Free energy of the spin-1 Ising antiferromagnet in a field on the kagome lattice

The infinite kagome lattice has sites A, B and C in each cell (x,y). The bonds are A–B, A–B(−1,0), A–C, A–C(0,−1), B–C, B–C(1,−1) and their translates, where a bare letter means cell 0. Each site has a spin σ = +1, 0 or −1. The Boltzmann weight has a factor (2/3)^(σᵢσⱼ) for each bond and (5/3)^σᵢ for each site. Z sums these weights on a box of N sites with free boundaries. Bound p = lim (ln Z)/N, which is −βf per site.

Bounds are rounded outwards (lower ones down, upper ones up). Gaps and percentages come from the printed numbers.

Give the states +, 0, − independent probabilities (5/12, 1/3, 1/4) on every site. By Gibbs–Bogoliubov, p is at least any state's entropy plus its mean log weight, here 1.07756 + (1/18) ln(2/3) + (1/6) ln(5/3), so p ≥ 1.1401.

Order the sites by y, then x, then letter, and write the weight as a product of one factor W per site, which depends on that site and on a few earlier ones, its shield. Summing over the last site turns its W into a number R(shield), and so on backwards, so each site multiplies Z by between min R and max R. Moving a positive factor from some sites in one W to their translates in another leaves p unchanged, and can make R more even. Each site is numbered 0, and its shield 1, 2, … is the first k of its list.
A: B(−1,0), C(0,−1), C(1,−1), C(−1,0), C(2,−1), C(−2,0)
B: A, C(1,−1), C(2,−1), C(−1,0), C(3,−1), C(−2,0)
C: B, A, C(−1,0), C(2,−1), C(−2,0), C(1,−1)

With nothing moved, only the sites that interact with site 0 matter.
A: W = (2/3)^(σ₀σ₁ + σ₀σ₂) · (5/3)^σ₀, so R(++) = 20/27 + 1 + 27/20 = 1669/540, R(+0) = R(0+) = 10/9 + 1 + 9/10 = 271/90, R(+−) = R(00) = R(−+) = 5/3 + 1 + 3/5 = 49/15, R(0−) = R(−0) = 5/2 + 1 + 2/5 = 39/10, R(−−) = 15/4 + 1 + 4/15 = 301/60.
B: W = (2/3)^(σ₀σ₁ + σ₀σ₂) · (5/3)^σ₀, so R(++) = 20/27 + 1 + 27/20 = 1669/540, R(+0) = R(0+) = 10/9 + 1 + 9/10 = 271/90, R(+−) = R(00) = R(−+) = 5/3 + 1 + 3/5 = 49/15, R(0−) = R(−0) = 5/2 + 1 + 2/5 = 39/10, R(−−) = 15/4 + 1 + 4/15 = 301/60.
C: W = (2/3)^(σ₀σ₁ + σ₀σ₂) · (5/3)^σ₀, so R(++) = 20/27 + 1 + 27/20 = 1669/540, R(+0) = R(0+) = 10/9 + 1 + 9/10 = 271/90, R(+−) = R(00) = R(−+) = 5/3 + 1 + 3/5 = 49/15, R(0−) = R(−0) = 5/2 + 1 + 2/5 = 39/10, R(−−) = 15/4 + 1 + 4/15 = 301/60.
Hence 271/90 × 271/90 × 271/90 ≤ e^(3p) ≤ 301/60 × 301/60 × 301/60, and 1.102 ≤ p ≤ 1.613.

At k = 2, move factors from 1,2 of A to 0,2 of B; 1,2 of C to 0,1 of B; 1 of A to 0 of B; 1 of B to 0 of A; 2 of B to 0 of C; 2 of C to 0 of A and 1 of C to 0 of B.
A: W = (2/3)^(σ₀σ₁ + σ₀σ₂) · (5/3)^σ₀ · (7/8)^(σ₁σ₂) · (17/16)^σ₁ · (13/14)^σ₀ · (9/10)^σ₀, so R(++) = 3.007, R(+0) = 3.193, R(+−) = 1.691 + 1.214 + 0.872 = 3.777, R(0+) = 0.92857 + 1 + 1.07692 ≈ 3.005, R(00) = 3.111, R(0−) = 3.568, R(−+) = 3.346, R(−0) = 3.358, R(−−) = 3.667.
B: W = (2/3)^(σ₀σ₁ + σ₀σ₂) · (5/3)^σ₀ · (8/7)^(σ₀σ₂) · (11/10)^(σ₀σ₁) · (16/17)^σ₀ · (14/13)^σ₁ · (16/15)^σ₂ · (9/10)^σ₀, so R(++) = 0.906 + 1.149 + 1.456 = 3.511, R(+0) = 3.232, R(+−) = 3.125, R(0+) = 3.206, R(00) = 3.120, R(0−) = 3.181, R(−+) = 1.4528 + 0.9905 + 0.6753 ≈ 3.119, R(−0) = 3.199, R(−−) = 3.415.
C: W = (2/3)^(σ₀σ₁ + σ₀σ₂) · (5/3)^σ₀ · (10/11)^(σ₁σ₂) · (15/16)^σ₀ · (10/9)^(σ₁ + σ₂), so R(++) = 0.7794 + 1.1223 + 1.6162 ≈ 3.518, R(+0) = R(0+) = 1.157 + 1.111 + 1.067 = 3.335, R(+−) = R(−+) = 1.719 + 1.100 + 0.704 = 3.523, R(00) = 1.563 + 1 + 0.640 = 3.203, R(0−) = R(−0) = 2.109 + 0.900 + 0.384 = 3.393, R(−−) = 2.5888 + 0.7364 + 0.2095 ≈ 3.535.
Hence, rounding outwards, 3.005 × 3.118 × 3.202 ≤ e^(3p) ≤ 3.778 × 3.512 × 3.535, and 1.133 ≤ p ≤ 1.283.

Next, arbitrary moved factors are optimized for each side separately, the lower one by a local search. The upper bound is then the Markov entropy decomposition, which replaces the entropy per site by that of a site given its shield. Gaps are relative to Δ = p − 1.0986, the gain over uniformly random states, which is 0.101 at the midpoint of the best bounds.
k | shield states | p ≥ | p ≤ | gap/Δ | time
2 | 27 | 1.187 | 1.213 | 26% | 0.2 s
3 | 81 | 1.1983 | 1.2009 | 2.6% | 0.2 s
4 | 243 | 1.1989 | 1.2004 | 1.5% | 0.4 s
5 | 729 | 1.19942 | 1.19979 | 0.37% | 0.9 s
6 | 2,187 | 1.199579 | 1.199654 | 0.074% | 13 s

Adding C(1,−1) for A, C(2,−1) for B and C(−1,0) for C at k = 3 divides the gap by 10, while adding C(−1,0) for A, C(−1,0) for B and C(2,−1) for C at k = 4 removes 42% of it. The Bethe approximation, 1.2122, lies 12% of Δ above the best upper bound. At k = 4, the upper bound is 1.613 with nothing moved, 1.2833 with one-site factors, 1.2006 with pairs and 1.2004 with triples, as with all factors.

The local distribution that attains the k = 6 upper bound has, uncertified, ⟨σᵢσⱼ⟩ = −0.115 and ⟨σᵢ⟩ = 0.150, against 0.028 and 0.167 in the product state. With the weight (5/3)^(σᵢ) changed to w^(σᵢ), w = 250/153 gives p ≤ 1.196739 and w = 17/10 gives p ≤ 1.202683. As p is convex in ln w, with slope ⟨σᵢ⟩, chords to p ≥ 1.199579 prove 0.143 ≤ ⟨σᵢ⟩ ≤ 0.157, averaged over sites.